Classical Heisenberg spins on the triangular bilayer, with J₁ and J₁′

The infinite triangular bilayer consists of the integer points (x, y, z) with z = 0 or 1, with metric R² = x² + xy + y² + z². Each site has a classical unit vector S in three dimensions, and H = Σ J Sᵢ·Sⱼ, counting each pair once, with couplings labelled by symmetry class.

class | R² | example | pairs per site
1 | 1 | (0,0,0) to (1,0,0), Δz = 0 | 3
1′ | 1 | (0,0,0) to (0,0,1), Δz = ±1 | 1/2

Bound the ground-state energy per site, E₀, for (J₁, J₁′) = (5, 1), (2, −1) and (3, 1).

The Luttinger–Tisza method relaxes |S| = 1 on every site to ⟨|S|²⟩ = 1 on average. The energy is then a quadratic form in Fourier modes, so E₀ ≥ min λ(k), where λ is the lowest eigenvalue of Λ = ½ Σ J e^(ik·r), summed over the separations r from one sublattice to another. Here k·r = ux + vy, and the sublattices are those of (0,0,0) and (0,0,1). The nonzero upper entries are
Λ₁₁ = Λ₂₂ = J₁(cos u + cos(u−v) + cos v)
Λ₁₂ = (1/2)J₁′

Symmetric points of the zone, with some exact eigenvalues, are:
k₁ = (0°, 0°): (6J₁ − J₁′)/2, (6J₁ + J₁′)/2
k₂ = (180°, 0°): (−2J₁ − J₁′)/2, (J₁′ − 2J₁)/2
k₃ = (−120°, 120°): (−3J₁ − J₁′)/2, (J₁′ − 3J₁)/2

For (5, 1), in terms of each class's mean C = ⟨Sᵢ·Sⱼ⟩, the energy per site is E = 15C₁ + (1/2)C₁′ ≥ −31/2. A squared sum of the spins a, b, c, … of a cluster is never negative, and averaging it over the cluster's symmetry images constrains these means. Brackets give the classes of its pairs.
On the equilateral triangle a (0,0,0), b (1,0,0), c (0,1,0) [all pairs in class 1], ⟨|a + b + c|²⟩ = 3 + 6C₁, so L₁ = 1 + 2C₁ ≥ 0. So E + 8 = (15/2)L₁ + (1/2)(1 + C₁′) ≥ 0.
In floating point, λ = 29/2, −11/2, −8 at the symmetric points. The least found is −8, at k₃.
Coplanar spins at azimuth k·r + φ on the site at r (one φ for each sublattice), with k = (120°, −120°), φ = (0°, 180°), all at polar angle 90° (as whenever none is given), have C = (−1/2, −1) and E = −8. So E₀ = −8. Relative to the size of the upper bound, the gaps were 94% (bonds) and 0 (squares). The lower bound used only ⟨|S|²⟩ = 1, so it holds for every mode. The uniform mode has eigenvalue 31/2, so at magnetization M, E ≥ −8 + (47/2)M², and a field h ≥ 47, which adds −hM, saturates the spins.

For (2, −1), E = 6C₁ − (1/2)C₁′ ≥ −13/2. Better, E + 7/2 = 3L₁ + (1/2)(1 − C₁′) ≥ 0.
Here λ = 11/2, −5/2, −7/2 at the symmetric points. The least found is −7/2, at k₃.
Coplanar spins with k = (120°, −120°), φ = (0°, 0°) have C = (−1/2, 1) and E = −7/2. So E₀ = −7/2. The gaps were 86% (bonds) and 0 (squares).

For (3, 1), E = 9C₁ + (1/2)C₁′ ≥ −19/2. Better, E + 5 = (9/2)L₁ + (1/2)(1 + C₁′) ≥ 0.
Here λ = 17/2, −7/2, −5 at the symmetric points. The least found is −5, at k₃.
Coplanar spins with k = (120°, −120°), φ = (0°, 180°) have C = (−1/2, −1) and E = −5. So E₀ = −5. The gaps were 90% (bonds) and 0 (squares).